A sum of squares for the XY model on a graph of eight sites and eight bonds

Each site has a spin ½ with Pauli matrices X, Y, Z, and a string is a product of these. Enclose the lowest eigenvalue E₀ of
  (a) H = X₁X₂ + X₁X₃ + 2X₂X₄ + 2X₃X₅ + 2X₄X₆ + 4X₄X₇ + 4X₅X₇ + 2X₅X₈ + 2Y₁Y₂ + 2Y₁Y₃ + 2Y₂Y₄ + 2Y₃Y₅ + 3Y₄Y₆ + 4Y₄Y₇ + 4Y₅Y₇ + 3Y₅Y₈
  (b) H = −X₁X₂ − X₁X₃ − 4X₂X₄ − 4X₃X₅ − X₄X₆ − 4X₄X₇ − 4X₅X₇ − X₅X₈ − Y₁Y₂ − Y₁Y₃ − 4Y₂Y₄ − 4Y₃Y₅ − 3Y₄Y₆ − Y₄Y₇ − Y₅Y₇ − 3Y₅Y₈

Bounds are rounded outwards (lower ones down, upper ones up). Unless stated otherwise, percentages come from the rounded numbers as printed.

(a) Giving each term its own lowest eigenvalue, E₀ ≥ −40. The aim is to write the energy as a constant plus squares A†A, whose means cannot be negative. H is unchanged by the site permutation (2 3)(4 5)(6 8). Average the ground state over the group that this generates, and write ≃ between operators that then have equal means. Then H ≃ 2X₁X₂ + 4X₂X₄ + 4X₄X₆ + 8X₄X₇ + 4Y₁Y₂ + 4Y₂Y₄ + 6Y₄Y₆ + 8Y₄Y₇. In A†A, two strings with real coefficients leave a cross term only if they commute, and a relative factor i reverses that. Take
  A₁ = 5 + 3X₁X₃ + 4Y₁Y₂
    A₁² = 50 + 30X₁X₃ + 40Y₁Y₂ ≃ 50 + 30X₁X₂ + 40Y₁Y₂
  A₂ = 6 + X₃X₅ + 2X₅X₈ + 2Y₃Y₅ + 3Y₅Y₇ + 2iX₂Z₄Y₆ − 2iZ₄Y₆X₇
    A₂†A₂ = 62 + 12X₃X₅ + 24X₅X₈ + 24Y₃Y₅ + 36Y₅Y₇ + 4X₃X₈ − 4Z₃Z₅ + 12Y₃Y₇ − 12Z₄Y₅Y₆Z₇ − 8X₂X₇ ≃ 62 + 12X₂X₄ + 24X₄X₆ + 24Y₂Y₄ + 36Y₄Y₇ + 4X₂X₆ − 4Z₂Z₄ + 12Y₂Y₇ − 12Z₄Y₅Y₆Z₇ − 8X₂X₇
  A₃ = 2X₂ + 9X₄ + 6X₇ + 6iZ₄Y₆ + 3iY₅Z₇
    A₃†A₃ = 166 + 36X₂X₄ + 24X₂X₇ + 108X₄X₇ + 108Y₄Y₆ + 36Y₅Y₇ + 36Z₄Y₅Y₆Z₇ ≃ 166 + 36X₂X₄ + 24X₂X₇ + 108X₄X₇ + 108Y₄Y₆ + 36Y₄Y₇ + 36Z₄Y₅Y₆Z₇
  A₄ = 5X₂ − 2X₆ + 4iY₁Z₂ − 2iY₂Z₄
    A₄†A₄ = 49 − 20X₂X₆ + 40Y₁Y₂ + 20Z₂Z₄
  A₅ = 2Y₂ − 3Y₇ + 2iX₄Z₇
    A₅†A₅ = 17 − 12Y₂Y₇ + 12X₄X₇
Let W = 6A₁² + 15A₂†A₂ + 5A₃†A₃ + 3A₄†A₄ + 15A₅†A₅, and compare it with the energy term by term:
operator | coefficient in W | in 90H
X₁X₂ | 6·30 = 180 | 180
X₂X₄ | 15·12 + 5·36 = 360 | 360
X₄X₆ | 15·24 = 360 | 360
X₄X₇ | 5·108 + 15·12 = 720 | 720
Y₁Y₂ | 6·40 + 3·40 = 360 | 360
Y₂Y₄ | 15·24 = 360 | 360
Y₄Y₆ | 5·108 = 540 | 540
Y₄Y₇ | 15·36 + 5·36 = 720 | 720
X₂X₆ | 15·4 + 3·(−20) = 0 | 0
Z₂Z₄ | 15·(−4) + 3·20 = 0 | 0
Y₂Y₇ | 15·12 + 15·(−12) = 0 | 0
Z₄Y₅Y₆Z₇ | 15·(−12) + 5·36 = 0 | 0
X₂X₇ | 15·(−8) + 5·24 = 0 | 0
1 | 6·50 + 15·62 + 5·166 + 3·49 + 15·17 = 2462 | 0
So 90H ≃ W − 2462. As ⟨W⟩ ≥ 0, E₀ ≥ −1231/45 ≥ −27.3556.

For an upper bound, start from the uniform mixture with Y₁Y₂ = Y₁Y₃ = Y₃Y₅ = Y₄Y₆ = Y₄Y₇ = Y₅Y₇ = Y₅Y₈ = −1. With c = cos θ and s = sin θ, U = exp(iθG/2) has U†PU = cP + i·sPG if P anticommutes with G. Apply U in turn for
  G = X₄Y₅Z₇, c₁ = 12/13, s₁ = 5/13
  G = Y₃Z₅X₇, c₂ = 12/13, s₂ = 5/13
  G = Y₃Z₅X₈, c₃ = 24/25, s₃ = 7/25
  G = Z₄X₆Y₇, c₄ = 24/25, s₄ = 7/25
Only products of the fixed strings have nonzero means in the starting state, so ⟨X₁X₂⟩ = ⟨X₁X₃⟩ = ⟨X₂X₄⟩ = ⟨X₃X₅⟩ = 0, ⟨X₄X₆⟩ = −c₂s₄ = −84/325, ⟨X₄X₇⟩ = −s₁ = −5/13, ⟨X₅X₇⟩ = −s₂c₃c₄ = −576/1625, ⟨X₅X₈⟩ = −c₂s₃ = −84/325, ⟨Y₁Y₂⟩ = ⟨Y₁Y₃⟩ = −1, ⟨Y₂Y₄⟩ = −c₁c₄ = −288/325, ⟨Y₃Y₅⟩ = −c₂c₃ = −288/325, ⟨Y₄Y₆⟩ = −c₁ = −12/13, ⟨Y₄Y₇⟩ = −c₂c₄ = −288/325, ⟨Y₅Y₇⟩ = −c₁c₃ = −288/325, ⟨Y₅Y₈⟩ = −c₂ = −12/13. This gives ⟨H⟩ = 2·(−84/325) + 4·(−5/13) + 4·(−576/1625) + 2·(−84/325) + 2·(−1) + 2·(−1) + 2·(−288/325) + 2·(−288/325) + 3·(−12/13) + 4·(−288/325) + 4·(−288/325) + 3·(−12/13) ≤ −24.1624.

Hence −27.3556 ≤ E₀ ≤ −24.1624, a gap of 13% of the trial energy's depth below the spectrum's mean (at 0). Numerically (uncertified) E₀ ≈ −25.5064, so the lower bound has 58% of the slack. Of the unrounded lower bound's slack in the ground state, in shares rounded to add up, the squares in turn hold 11%, 49%, 6%, 8%, 26%.

(b) Term by term, E₀ ≥ −38. Average as before. Then H ≃ −2X₁X₂ − 8X₂X₄ − 2X₄X₆ − 8X₄X₇ − 2Y₁Y₂ − 8Y₂Y₄ − 6Y₄Y₆ − 2Y₄Y₇. Take
  A₁ = 3 − 3X₂X₄ − Y₄Y₆ + iY₁Z₂X₄
    A₁†A₁ = 20 − 18X₂X₄ − 6Y₄Y₆ − 6Y₁Y₂ − 2Y₁Z₂Z₄Y₆
  A₂ = 6 − 3X₅X₇ − X₅X₈ − 3Y₃Y₅ − 2Y₅Y₈ − iY₁Z₃X₅
    A₂†A₂ = 60 − 36X₅X₇ − 12X₅X₈ − 36Y₃Y₅ − 24Y₅Y₈ + 6X₇X₈ − 4Z₅Z₈ + 12Y₃Y₈ + 4Y₁Z₃Z₅Y₈ ≃ 60 − 36X₄X₇ − 12X₄X₆ − 36Y₂Y₄ − 24Y₄Y₆ + 6X₆X₇ − 4Z₄Z₆ + 12Y₂Y₆ + 4Y₁Z₂Z₄Y₆
  A₃ = X₁ + 2X₆ − 5X₇ + 4iY₄Z₇
    A₃†A₃ = 46 + 4X₁X₆ − 10X₁X₇ − 20X₆X₇ − 40Y₄Y₇
  A₄ = X₁ − 4X₄ + 3X₇ + 3iY₂Z₄ + iY₄Z₆
    A₄†A₄ = 36 − 8X₁X₄ + 6X₁X₇ − 24X₄X₇ − 24Y₂Y₄ + 8Z₄Z₆
  A₅ = 2Y₃ − Y₈ + iX₁Z₃ + iZ₃X₅
    A₅†A₅ = 7 − 4Y₃Y₈ − 4X₁X₃ − 4X₃X₅ + 2X₁X₅ ≃ 7 − 4Y₂Y₆ − 4X₁X₂ − 4X₂X₄ + 2X₁X₄
Let W = 20A₁†A₁ + 10A₂†A₂ + 3A₃†A₃ + 5A₄†A₄ + 30A₅†A₅:
operator | in W | in 60H
X₁X₂ | 30·(−4) = −120 | −120
X₂X₄ | 20·(−18) + 30·(−4) = −480 | −480
X₄X₆ | 10·(−12) = −120 | −120
X₄X₇ | 10·(−36) + 5·(−24) = −480 | −480
Y₁Y₂ | 20·(−6) = −120 | −120
Y₂Y₄ | 10·(−36) + 5·(−24) = −480 | −480
Y₄Y₆ | 20·(−6) + 10·(−24) = −360 | −360
Y₄Y₇ | 3·(−40) = −120 | −120
Y₁Z₂Z₄Y₆ | 20·(−2) + 10·4 = 0 | 0
X₆X₇ | 10·6 + 3·(−20) = 0 | 0
Z₄Z₆ | 10·(−4) + 5·8 = 0 | 0
Y₂Y₆ | 10·12 + 30·(−4) = 0 | 0
X₁X₆ | 3·4 = 12 | 0
X₁X₇ | 3·(−10) + 5·6 = 0 | 0
X₁X₄ | 5·(−8) + 30·2 = 20 | 0
1 | 20·20 + 10·60 + 3·46 + 5·36 + 30·7 = 1528 | 0
So 60H ≃ W − 1528 − 12X₁X₆ − 20X₁X₄. As ⟨W⟩ ≥ 0 and no string's mean exceeds 1 in size, E₀ ≥ (−1528 − 12 − 20)/60 = −26.

For an upper bound, start from the uniform mixture with X₁X₂ = X₂X₄ = X₃X₅ = X₄X₆ = X₄X₇ = X₅X₇ = X₅X₈ = 1. Apply U in turn for
  G = Y₃Z₅X₈, c₁ = 4/5, s₁ = −3/5
  G = X₁Z₂Y₄, c₂ = 4/5, s₂ = −3/5
  G = X₃Z₅Y₈, c₃ = 12/13, s₃ = −5/13
  G = X₂Z₄Y₆, c₄ = 12/13, s₄ = −5/13
Then ⟨X₁X₂⟩ = ⟨X₄X₆⟩ = c₂ = 4/5, ⟨X₁X₃⟩ = ⟨X₅X₈⟩ = c₁ = 4/5, ⟨X₂X₄⟩ = c₄ = 12/13, ⟨X₃X₅⟩ = c₃ = 12/13, ⟨X₄X₇⟩ = c₂c₄ = 48/65, ⟨X₅X₇⟩ = c₁c₃ = 48/65, ⟨Y₁Y₂⟩ = ⟨Y₁Y₃⟩ = ⟨Y₄Y₇⟩ = ⟨Y₅Y₇⟩ = 0, ⟨Y₂Y₄⟩ = −s₂ = 3/5, ⟨Y₃Y₅⟩ = −s₁ = 3/5, ⟨Y₄Y₆⟩ = −s₄ = 5/13, ⟨Y₅Y₈⟩ = −s₃ = 5/13. This gives ⟨H⟩ = −4/5 − 4/5 − 4·(12/13) − 4·(12/13) − 4/5 − 4·(48/65) − 4·(48/65) − 4/5 − 4·(3/5) − 4·(3/5) − 3·(5/13) − 3·(5/13) = −118/5 = −23.6.

Hence −26 ≤ E₀ ≤ −23.6, a gap of 10% of the trial energy's depth below the spectrum's mean (at 0). Numerically E₀ ≈ −24.4135, so the lower bound has 66% of the slack. The squares hold 8%, 14%, 42%, 8%, 15%, and the leftover terms 13%.